Classical Heisenberg spins on the strained kagome lattice, with J₁, J₂, J₃, J₄ and J₄″

The infinite strained kagome lattice has sites (1,−1), (1,1) of type A and (2,0) of type B, repeated with periods (4,0) and (2,2), with metric R² = x² + 4y². Each site has a classical unit vector S in three dimensions, and H = Σ J Sᵢ·Sⱼ, counting each pair once, with couplings labelled by symmetry class.

class | R² | example | pairs per site
1 | 4 | (−1,1) to (1,1), A–A | 2/3
2 | 5 | (1,1) to (2,0), A–B | 4/3
3 | 13 | (1,1) to (−2,0), A–B | 4/3
4 | 16 | (1,−1) to (1,1), A–A, no site at its midpoint | 2/3
4″ | 16 | (−2,0) to (2,0), B–B | 1/3

Bound the ground-state energy per site, E₀, for (J₁, J₂, J₃, J₄, J₄″) = (−12, −9, 8, −13, −2), (12, 9, 3, −7, 3), (10, 7, 3, 3, 3) and (−5, 1, −1, 2, −2).

Decimal bounds are rounded outwards (lower ones down, upper ones up). Gaps come from the printed bounds.

The Luttinger–Tisza method relaxes |S| = 1 on every site to ⟨|S|²⟩ = 1 on average. The energy is then a quadratic form in Fourier modes, so E₀ ≥ min λ(k), where λ is the lowest eigenvalue of Λ = ½ Σ J e^(ik·r), summed over the separations r from one sublattice to another. Here k·r = ux + vy, and the sublattices are those of (1,1), (1,−1) and (2,0). The nonzero upper entries are
Λ₁₂ = J₁ cos 2u + J₄ cos 2v
Λ₁₃ = J₂ cos(u−v) + J₃ cos(3u+v)
Λ₂₃ = J₂ cos(u+v) + J₃ cos(3u−v)
Λ₃₃ = J₄″ cos 4u

Symmetric points of the zone, with some exact eigenvalues, are:
k₁ = (0°, 0°): −J₁ − J₄, and two more
k₂ = (45°, 45°): 0, and two more
k₃ = (0°, 90°): J₁ − J₄, J₄ − J₁, J₄″

For (−12, −9, 8, −13, −2), in terms of each class's mean C = ⟨Sᵢ·Sⱼ⟩, the energy per site is E = −8C₁ − 12C₂ + (32/3)C₃ − (26/3)C₄ − (2/3)C₄″ ≥ −40. A squared sum of the spins a, b, c, … of a cluster is never negative, and averaging it over the cluster's symmetry images constrains these means. Brackets give the classes of its pairs. Elaborate squares can do better than simple ones, but are listed only where they match the best bound from λ.
On the triangle a (2,0), b (−1,1), c (1,1) [bc in class 1; ac in 2; ab in 3], L₁ = ⟨|a + b − c|²⟩ = 3 − 2C₁ − 2C₂ + 2C₃ ≥ 0.
On the triangle a (−1,1), b (1,1), c (0,2) [ab in 1; ac, bc in 2], ⟨|a + b − 2c|²⟩ = 6 + 2C₁ − 8C₂, so L₂ = 3 + C₁ − 4C₂ ≥ 0.
On a (−2,0), b (2,0), c (−1,1), d (1,1) [cd in 1; ac, bd in 2; ad, bc in 3; ab in 4″], ⟨|b + c − a − d|²⟩ = 4 − 2C₁ − 4C₂ + 4C₃ − 2C₄″, so L₃ = 2 − C₁ − 2C₂ + 2C₃ − C₄″ ≥ 0. So E + 25 = 3L₁ + (1/3)L₂ + (7/3)L₃ + (26/3)(1 − C₄) + (5/3)(1 + C₄″) ≥ 0.
In floating point, λ = −25.0866, −16.0294, −2 at the symmetric points. The least found is −25.0866, at k₁. That is weaker than the bound so far. The eigenvector at (0°, 0°) would need |S|² = (1.4944, 1.4944, 0.0112) on the sublattices.
Lyons and Kaplan fix ⟨|S|²⟩ on each type of site, so a shift of Λ’s diagonal that sums to zero costs unit spins nothing. Adding 4/3 on A and −8/3 on B lifts the least λ to −24.0546, at k = (43.3°, 0°). A grid of N steps along each reciprocal period misses at most B(2π/N)²/8, where B sums bounds on Λ's second derivatives in those phases. With B = 63/2, the grid N = 8192 (refined only where needed, in interval arithmetic) has the least λ = −24.05455, and so proves E₀ ≥ −24.0546.
Coplanar spins at azimuth k·r + φ on the site at r (one φ for each sublattice), with k = (43.3°, 0°), φ = (0°, 0°, 0°), all at polar angle 90° (as whenever none is given), have C = (0.05931, 0.72777, −0.64145, 1, −0.99297) and E ≤ −24.0545. So −24.0546 ≤ E₀ ≤ −24.0545. Relative to the size of the upper bound, the gaps were 66% (bonds), 3.9% (squares) and 0.00042% (Lyons–Kaplan, all from the grid and rounding).

For (12, 9, 3, −7, 3), E = 8C₁ + 12C₂ + 4C₃ − (14/3)C₄ + C₄″ ≥ −89/3.
On the sites of L₂, L₄ = ⟨|a + b + c|²⟩ = 3 + 2C₁ + 4C₂ ≥ 0.
On the sites of L₃, ⟨|a + b + 2c + 2d|²⟩ = 10 + 8C₁ + 8C₂ + 8C₃ + 2C₄″, so L₅ = 5 + 4C₁ + 4C₂ + 4C₃ + C₄″ ≥ 0. So E + 47/3 = 2L₄ + L₅ + (14/3)(1 − C₄) ≥ 0.
Here λ = −13, −7.6847, −19 at the symmetric points. The least found is −19, at k₃. That is weaker than the bound so far. The eigenvector at (0°, 90°) would need |S|² = (3/2, 3/2, 0) on the sublattices.
Adding 10/3 on A and −20/3 on B lifts the least λ to −47/3, at k₁ and k₃.
Collinear spins with k = (0°, 0°), φ = (0°, 0°, 180°) have C = (1, −1, −1, 1, 1) and E = −35/3. Coplanar spins with k = (0°, 90°), φ = (0°, 180°, 0°) and polar angles (120°, 120°, 0°) have C = (−1/2, −1/2, −1/2, 1, 1) and E = −47/3. So E₀ = −47/3. The gaps were 89% (bonds) and 0 (squares).

For (10, 7, 3, 3, 3), E = (20/3)C₁ + (28/3)C₂ + 4C₃ + 2C₄ + C₄″ ≥ −23. Better, E + 11 = (4/3)L₄ + L₅ + 2(1 + C₄) ≥ 0.
Here λ = −13, −5.7720, −7 at the symmetric points. The least found is −13, at k₁. That is weaker than the bound so far. The eigenvector at (0°, 0°) would need |S|² = (3/2, 3/2, 0) on the sublattices.
Adding 53/20 on A and −53/10 on B lifts the least λ to −10.3500, at k₁. With B = 14, the grid N = 8192 has the least λ = −10.3500, and so proves E₀ ≥ −10.3501.
Coplanar spins with k = (0°, 0°), φ = (0°, −134.8°, 112.6°) have C = (−0.70463, −0.38430, −0.38430, −0.70463, 1) and E ≤ −10.2307. Noncoplanar spins with k = (−25.5°, 0°), φ = (180°, 180°, 0°) and polar angles (18.3°, 161.7°, 90°) have C = (−0.839363, −0.283405, −0.073300, −0.802817, −0.207912) and E ≤ −10.3476. So −10.3501 ≤ E₀ ≤ −10.3476. The gaps were 122% (bonds), 6.3% (squares) and 0.024% (Lyons–Kaplan).

For (−5, 1, −1, 2, −2), E = −(10/3)C₁ + (4/3)C₂ − (4/3)C₃ + (4/3)C₄ − (2/3)C₄″ ≥ −8.
On a (1,−1), b (−2,0), c (2,0), d (1,1) [ac, cd in 2; ab, bd in 3; ad in 4; bc in 4″], ⟨|a − b + c + d|²⟩ = 4 + 4C₂ − 4C₃ + 2C₄ − 2C₄″, so L₆ = 2 + 2C₂ − 2C₃ + C₄ − C₄″ ≥ 0. So E + 16/3 = (2/3)L₆ + (10/3)(1 − C₁) + (2/3)(1 + C₄) ≥ 0.
Here λ = −3, −1.2361, −7 at the symmetric points. The least found is −7, at k₃. That is weaker than the bound so far. The eigenvector at (0°, 90°) would need |S|² = (3/2, 3/2, 0) on the sublattices.
Adding 5/3 on A and −10/3 on B lifts the least λ to −16/3, at k₁ and k₃.
Coplanar spins with k = (0°, 90°), φ = (0°, 0°, 0°) have C = (1, 0, 0, −1, 1) and E = −16/3. So E₀ = −16/3. The gaps were 50% (bonds) and 0 (squares).